Moment hierarchy for the spin-3/2 Heisenberg model on a bond-depleted square lattice, J = (1, 0.5, 0.4, 0.8)

Spins 3/2 sit on an infinite square lattice with 1/5 of its bonds removed. Its 2D cell has five sites (A, B1, B2, C1, C2), and B1(−1,0) is B1 shifted by (−1,0) cells. Each cell's eight bonds form four symmetry classes:
class 1, J₁ = 1: A–B1, A–B2 (making three-site paths)
class 2, J₂ = 0.5: A–B1(−1,0), A–B2(−1,0) (making three-site paths)
class 3, J₃ = 0.4: B1–C1, B2–C2(0,−1) (making dimers)
class 4, J₄ = 0.8: C1–C2, C1–C2(−1,0) (making chains)
H = Σ J Sᵢ·Sⱼ counts each bond once, with ħ = 1. Bound the ground-state energy per site, e.

Bounds and proved ranges are rounded outwards (lower ends down, upper ends up), and a tiny safety margin can shift even round values. Gaps and percentages come from the printed numbers.

Let c₁, c₂, c₃, c₄ be the means of ⟨S·S⟩ over each class. Then e = 0.4 c₁ + 0.2 c₂ + 0.16 c₃ + 0.32 c₄. Squares give a first bound. Their four-spin terms cancel by S×S = iS, and an unbonded pair is given its extreme S·S.
Let S be A's spin, and L₁ the sum over B1, B2 and L₂ the sum over B1(−1,0), B2(−1,0). For U = −5.3 S − 1.5 L₁ − 0.7 L₂ + iS×(L₁ + 0.5 L₂) and V = 7.9 + S·(L₁ + 0.5 L₂),
  0 ≤ U†·U + V² = 167.7475 + 38.3 S·L₁ + 19.67 S·L₂ + 6L₁² + 5.85 L₁·L₂ + 1.4275 L₂².
On average S·L₁ = 2c₁, S·L₂ = 2c₂, L₁² ≤ 12, L₁·L₂ ≤ 9 and L₂² ≤ 12, so 76.6 c₁ + 39.34 c₂ ≥ −309.5275.
Let S be C1's spin, and L₃ the spin of B1 and L₄ the sum over C2, C2(−1,0). For U = −5.5 S − 1.5 L₃ − 1.5 L₄ + iS×(L₃ + L₄) and V = 8.2 + S·(L₃ + L₄),
  0 ≤ U†·U + V² = 180.6775 + 39.9 S·L₃ + 39.9 S·L₄ + 6L₃² + 12L₃·L₄ + 6L₄².
On average S·L₃ = c₃, S·L₄ = 2c₄, L₃² = 3.75, L₃·L₄ ≤ 4.5 and L₄² ≤ 12, so 39.9 c₃ + 79.8 c₄ ≥ −329.1775.
Multiplying by 0.005084 and 0.00401 and adding gives e ≥ −2.89364 + R, with the remainder R = 0.01057 c₁ − 0.000005 c₂ + 0.000001 c₃ + 0.000002 c₄ (rounded away from zero). Since c₁ ≥ −15/4, c₂ ≤ 9/4, c₃ ≥ −15/4 and c₄ ≥ −15/4, R ≥ −0.03966. So e ≥ −2.9333.

Any state bounds e from above. These repeat a unit along the given cell vectors, perhaps with commuting or disjoint gates on top, so that interval arithmetic can evaluate them on the infinite lattice.
optimized unit | repeated by | e ≤
ten unentangled spins | (1,0) (1,−2) | −2.43 + 10⁻⁶
ten spins with 16 commuting gates exp(−iθSᶻSᶻ), one a bond, in local axes | (1,0) (1,−2) | −2.7213
two 6-site and two 4-site clusters | (2,0) (0,2) | −2.6892
two 6-site and two 4-site clusters joined by five 2-site gates | (2,0) (1,−2) | −2.7367

The matrix ⟨P†Q⟩ over any list of operators is positive semidefinite in every state. A ground state averaged over symmetries keeps its energy, so entries can be equated under translations and 2 point operations, and many vanish or coincide by spin symmetries and time reversal. Optimizing over the remaining entries, or moments, is a semidefinite program, whose dual certificate is verified in interval arithmetic. Lists are centred on A, B1 and C1, with 1 included, and reach is the sum of an operator's sites' distances from the centre, in bonds. For example, with A, B1, B1(−1,0) as sites 0 to 2, the matrix's real part, summed over components, includes
P \ Q | S₀ | S₁ | S₂ | iS₀×S₁ | iS₀×S₂
S₀ | 15/4 | c₁ | c₂ | −c₁ | −c₂
S₁ | c₁ | 15/4 | ⟨S₁·S₂⟩ | c₁ | 0
S₂ | c₂ | ⟨S₁·S₂⟩ | 15/4 | 0 | c₂
iS₀×S₁ | −c₁ | c₁ | 0 | 225/16 − c₁ − ⟨(S₀·S₁)²⟩ | (15/4)⟨S₁·S₂⟩ − Re⟨(S₀·S₁)(S₀·S₂)⟩
iS₀×S₂ | −c₂ | 0 | c₂ | (15/4)⟨S₁·S₂⟩ − Re⟨(S₀·S₁)(S₀·S₂)⟩ | 225/16 − c₂ − ⟨(S₀·S₂)²⟩

rung | operators added (how many at each centre) | moments | e ≥ | relative gap to −2.7367 | uncertified c₁, c₂, c₃, c₄ | seconds
1 | Sᵢ to reach 1 (5+4+4) | 13 | −4.0501 | 48% | −3.75, −3.75, −3.75, −3.75 | <0.1
2 | Sᵢ to reach 3 (21+20+20) | 87 | −4.0501 | 48% | −3.75, −3.75, −3.75, −3.75 | <0.1
3 | Sᵢ·Sⱼ on bonds to reach 3 (12+11+9) | 152 | −4.0501 | 48% | −3.75, −3.75, −3.75, −3.75 | <0.1
4 | Sᵢ×Sⱼ on bonds to reach 5 (24+24+23) | 439 | −2.8673 | 4.8% | −2.81, −2.38, −2.38, −2.77 | 0.2
5 | rank-2 SᵢSⱼ on bonds to reach 3 (12+11+9) | 439 | −2.8672 | 4.8% | −2.81, −2.38, −2.38, −2.77 | 0.2
6 | products of spins two steps apart to reach 2 (36+30+27) | 1150 | −2.8285 | 3.4% | −2.77, −2.32, −2.42, −2.72 | 1
7 | three-spin products to reach 2 (24+12+12) | 1266 | −2.8239 | 3.2% | −2.76, −2.31, −2.41, −2.72 | 1
8 | Sᵢ to reach 5 (49+49+49); Sᵢ·Sⱼ on bonds to reach 7 (42+40+42); Sᵢ×Sⱼ on bonds to reach 7 (42+40+42); rank-2 SᵢSⱼ on bonds to reach 7 (42+40+42); three-spin products to reach 4 (64+48+36) | 4360 | −2.8125 | 2.8% | −2.76, −2.31, −2.37, −2.71 | 23
Rank 2 is the symmetric traceless part of the tensor product, and pairs two steps apart get all three products. Three-spin products live on connected triples, as Sᵢ(Sⱼ·Sₖ) and Sᵢ·(Sⱼ×Sₖ). The levels of a two-arm star require 2c₁ ≥ −6, but rungs 1, 2 and 3 have −7.50, −7.50 and −7.50. Rung 4 has −5.62.

Starting from rung 7's −2.8239, each group of operators is either dropped or extended by one shell, and the extensions' gains were used to choose rung 8:
operators | e ≥ if dropped | next reach (how many) | moments | e ≥ if extended
Sᵢ | −2.8837 | 4 (33+33+33) | 1671 | −2.8213
Sᵢ·Sⱼ on bonds | −2.8352 | 5 (24+24+23) | 1498 | −2.8232
Sᵢ×Sⱼ on bonds | −2.9009 | 7 (42+40+42) | 1886 | −2.8194
rank-2 SᵢSⱼ on bonds | −2.8239 | 5 (24+24+23) | 1498 | −2.8239
products of spins two steps apart | −2.8354 | 4 (102+93+84) | 2645 | −2.8207
three-spin products | −2.8285 | 3 (56+44+36) | 1987 | −2.8200
Dropping Sᵢ×Sⱼ on bonds costs most, 0.077 or 88% of that rung's gap. Of the extensions that were run, that of Sᵢ×Sⱼ on bonds gains most, 0.0045 or 5.2% of that rung's gap.

Rung 8 raises the −2.9333 worked out above to −2.8125, with a separate certificate that isn't printed. So −2.8125 ≤ e ≤ −2.7367, which is 0.3067 to 0.3825 below the unentangled state's −2.43. Quantum Monte Carlo on 880 sites at temperature 1/20 gives an uncertified −2.7889 ± 0.0006, 31% of the way from the lower bound to the upper. Minimizing and maximizing a mean under rung 7 and e ≤ −2.7367 bounds it too.
symmetry-averaged mean | rung 8, uncertified | best trial state | proved range
c₁ | −2.759 | −2.769 | −2.973 to −2.316
c₂ | −2.306 | −2.220 | −2.764 to −1.528
c₃ | −2.371 | −1.958 | not run
c₄ | −2.714 | −2.724 | −2.868 to −2.328
S·S on A–C1 (2 steps) | 1.891 | not run | 0.964 to 2.232
S·S on A–A(1,0) (2 steps) | 1.957 | not run | ≥ 1.084
S·S on A–C2 (3 steps) | −1.782 | not run | −2.544 to −0.503
S·S on A–B1(1,0) (3 steps) | −1.912 | not run | not run
S·S on A–C1(1,0) (4 steps) | 1.782 | not run | not run

At other values of J₂, rung 7 and a state with commuting gates, its repeating unit and angles chosen afresh for each row, give these bounds, beside the rung's uncertified means:
J₂ | e ≥ | e ≤ | relative gap | c₁ | c₂ | c₃ | c₄ | S·S on A–C1
−0.1 | −2.3943 | −2.2353 | 7.1% | −2.97 | −0.43 | −2.31 | −2.67 | 1.56
0.1 | −2.4937 | −2.3807 | 4.7% | −2.94 | −1.68 | −2.41 | −2.70 | 1.83
0.3 | −2.6467 | −2.5442 | 4.0% | −2.85 | −2.10 | −2.42 | −2.71 | 1.90
0.7 | −3.0148 | −2.9083 | 3.7% | −2.68 | −2.45 | −2.40 | −2.72 | 1.92
0.9 | −3.2148 | −3.1027 | 3.6% | −2.61 | −2.54 | −2.39 | −2.73 | 1.91
1.3 | −3.6319 | −3.5068 | 3.6% | −2.49 | −2.66 | −2.36 | −2.73 | 1.89